Sharing the kinetic energy among the terms of the potential −0.25/√r + 0.25 ln r + r⁶

In the continuum in three dimensions, H = −∇² + V(r) (ħ = 1, mass ½), with V(r) = −0.25/√r + 0.25 ln r + r⁶. Bound the lowest level E for ℓ = 0 and ℓ = 2 by splitting H into three one-term problems. Errors, in brackets, are relative to the kinetic energy.

Bounds are rounded outwards (lower ones down, upper ones up), and the scaled levels ε are rounded down. Errors come from the printed numbers.

Give each term a share x of T = −∇². The lowest level of a sum is at least the sum of the lowest levels, which by scaling are 0.25^(4/3) ε/x^(1/3) for −0.25/√r, 0.25[ε − ½ ln(0.25/x)] for 0.25 ln r and x^(3/4) ε for r⁶. Each ε is the level for coefficients of unit size. It depends on λ, where the centrifugal term is (λ² − ¼)/r². Validated node counts bound ε from below. The best shares make ⟨T⟩ equal in the pieces' own ground states. Next, λ²/r² can have its own shares y, so that a piece's kinetic part is proportional to x(−d²/dr² − 1/(4r²)) + yλ²/r², and its own λ is λ√(y/x). The best y make the pieces agree on ⟨1/r²⟩ too. Moments are uncertified, as is a piece's slack, which is its energy in the true state minus its lowest level. Errors are measured from the middle of the true level's interval.

For ℓ = 0, λ = 0.5, and the true level has 3.9533 < E < 3.9534, ⟨T⟩ ≈ 3.31 and ⟨1/r²⟩ ≈ 3.85. With ε = −0.438042, 1.04433 and 4.33859, equal shares give −0.099 + 0.297 + 1.903, or E ≥ 2.10 (56%), and ⟨T⟩ ≈ 0.0995, 0.375 and 4.28. Shares 0.0241, 0.0378 and 0.9381 give −0.2388 + 0.0249 + 4.1356, or E ≥ 3.921 (0.98%), with ⟨T⟩ ≈ 3.30, 3.31 and 3.31, and ⟨1/r²⟩ ≈ 5.86, 5.38 and 3.76. With both kinds of share:
term | x | y | own λ | ε | level | ⟨1/r²⟩ | share of slack
−0.25/√r | 0.013 | 0.0487 | 0.96775 | −0.347458 | −0.2327 | 3.88 | 40%
0.25 ln r | 0.025 | 0.0688 | 0.82946 | 1.28205 | 0.0327 | 3.88 | 56%
r⁶ | 0.962 | 0.8825 | 0.47889 | 4.26074 | 4.1387 | 3.88 | 4%
This sums to E ≥ 3.938 (0.46%), so y removes 53% of the error. The radial function exp(−½(r/b)²) has ⟨H⟩ ≈ 1.5/b² − 0.255691/√b + 0.00456125 + 0.25 ln b + 13.125b⁶. At b = 0.66 that is 3.444 − 0.315 − 0.099 + 1.085, so E ≤ 4.12 (5.0%). The radial function exp(−½(r/b)^2.6) has ⟨H⟩ ≈ 2.23058/b² − 0.274667/√b − 0.0335734 + 0.25 ln b + 3.41934b⁶. At b = 0.82 that is 3.3173 − 0.3033 − 0.0832 + 1.0395, so E ≤ 3.971 (0.53%).

For ℓ = 2, λ = 2.5, and the true level has 13.12141 < E < 13.12142, ⟨T⟩ ≈ 10.1 and ⟨1/r²⟩ ≈ 1.05. With ε = −0.221506, 2.0133 and 13.3541, equal shares give −0.05 + 0.54 + 5.86, or E ≥ 6.3 (68%), and ⟨T⟩ ≈ 0.0503, 0.375 and 13.2. Shares 0.00627, 0.0124 and 0.98133 give −0.1892 + 0.1279 + 13.1667, or E ≥ 13.105 (0.16%), with ⟨T⟩ ≈ 10.1, 10.1 and 10.1, and ⟨1/r²⟩ ≈ 1.29, 1.25 and 1.05. With both kinds of share:
term | x | y | own λ | ε | level | ⟨1/r²⟩
−0.25/√r | 0.0018 | 0.0084 | 5.4006 | −0.142861 | −0.18496 | 1.05
0.25 ln r | 0.0048 | 0.0164 | 4.6211 | 2.52007 | 0.13591 | 1.06
r⁶ | 0.9934 | 0.9752 | 2.4770 | 13.2339 | 13.16834 | 1.05
This sums to E ≥ 13.1192 (0.022%), so y removes 87% of the error. The radial function r² exp(−½(r/b)^2.7) has ⟨H⟩ ≈ 6.40561/b² − 0.219491/√b + 0.06922 + 0.25 ln b + 12.8216b⁶. At b = 0.797 that is 10.0843 − 0.2459 + 0.0125 + 3.2862, so E ≤ 13.138 (0.16%).